Casimir inequalities for the spin-½ Heisenberg four-leg tube

Each cell n ∈ ℤ has spins aₙ, bₙ, cₙ and dₙ of length ½ (ħ = 1), and

H = Σₙ [2 (aₙ·aₙ₊₁ + bₙ·bₙ₊₁ + cₙ·cₙ₊₁ + dₙ·dₙ₊₁) + aₙ·bₙ + aₙ·cₙ + bₙ·dₙ + cₙ·dₙ].

Bound the ground-state energy per cell, e, in exact rationals by adding angular momenta.

Bounds and percentage ranges are rounded outwards (lower ends down, upper ends up). The gap and percentages come from the printed bounds.

Averaged over n, let x = ⟨aₙ·aₙ₊₁ + bₙ·bₙ₊₁ + cₙ·cₙ₊₁ + dₙ·dₙ₊₁⟩/4 and y = ⟨aₙ·bₙ + aₙ·cₙ + bₙ·dₙ + cₙ·dₙ⟩/4, so that e = 8x + 4y. A block here is two groups of spins, with one coupling inside each and one between them. The pairs in a group of total length A add up to [A(A + 1) − Σs(s + 1)]/2, and groups of lengths A ≥ B have a scalar product in [−B(A + 1), AB]. A block's lowest level, averaged over its images under the lattice's symmetries, is a linear inequality on the means, and a linear program combines these.

Single bonds give x ≥ −3/4 and y ≥ −3/4, so e ≥ −6 − 3 = −9.

Blocks of three spins:
- a₂·(a₁ + a₃) ≥ −½×(1 + 1), so x ≥ −1/2 (the last optimum had −3/4).
- a₁·(b₁ + a₂) ≥ −½×(1 + 1), so x + y ≥ −1 (was −3/2).
Then e = 4x + 4(x + y) ≥ −2 − 4 = −6. An optimal point is x = −1/2, y = −1/2.

Blocks of four spins:
- a₂·(a₁ + b₂ + a₃) ≥ −½×(3/2 + 1), so 2x + y ≥ −5/4 (was −3/2).
Then e = 4(2x + y) ≥ −5. An optimal point is x = −1/2, y = −1/4. Such blocks of five or six gain nothing in x and y alone.

All two-group blocks of up to six among nine consecutive spins (ordered a₁, b₁, c₁, d₁, a₂, …), with 8 unknowns, stay at −5.

From above, take products of blocks in which two groups at full length are coupled to their least total spin. The projection theorem gives the moments, and a bond between blocks has their product. Periods of 1 and 2 cells were searched.
- Single spins, repeated every two cells: point a₁, d₁, b₂, c₂ up and b₁, c₁, a₂, d₂ down. Then x = −1/4 and y = −1/4, so e ≤ −3.
- Pairs: nothing lower was found.
- Up to four spins: nothing lower was found.

Numerically, weighted clusters of 13 spins certify e ≥ −4.523 (0.6 s for the best cluster tried), and a matrix-product state of bond dimension 32 certifies e ≤ −4.177 (1 s). The gap between the rational bounds −5 and −3 is 2.00, about 48% of |e| ≈ 4.177. By the numerical bounds, the rational lower bound's own error is 23 to 42% of that gap.

The matrix-product state has x = −0.391 and y = −0.263 (uncertified).

With coupling J on the y bonds, e = 8x + 4Jy. Other blocks then matter too:
- a₂·(a₁ + b₂ + c₂ + a₃) ≥ −½×(2 + 1), so x + y ≥ −3/4.
- a₁·(b₁ + c₁) ≥ −½×(1 + 1), so y ≥ −1/2.

J | optimal x, y | e ≥
0 to 2 | −1/2, −1/4 | −4 − J
2 to 8 | −1/4, −1/2 | −2 − 2J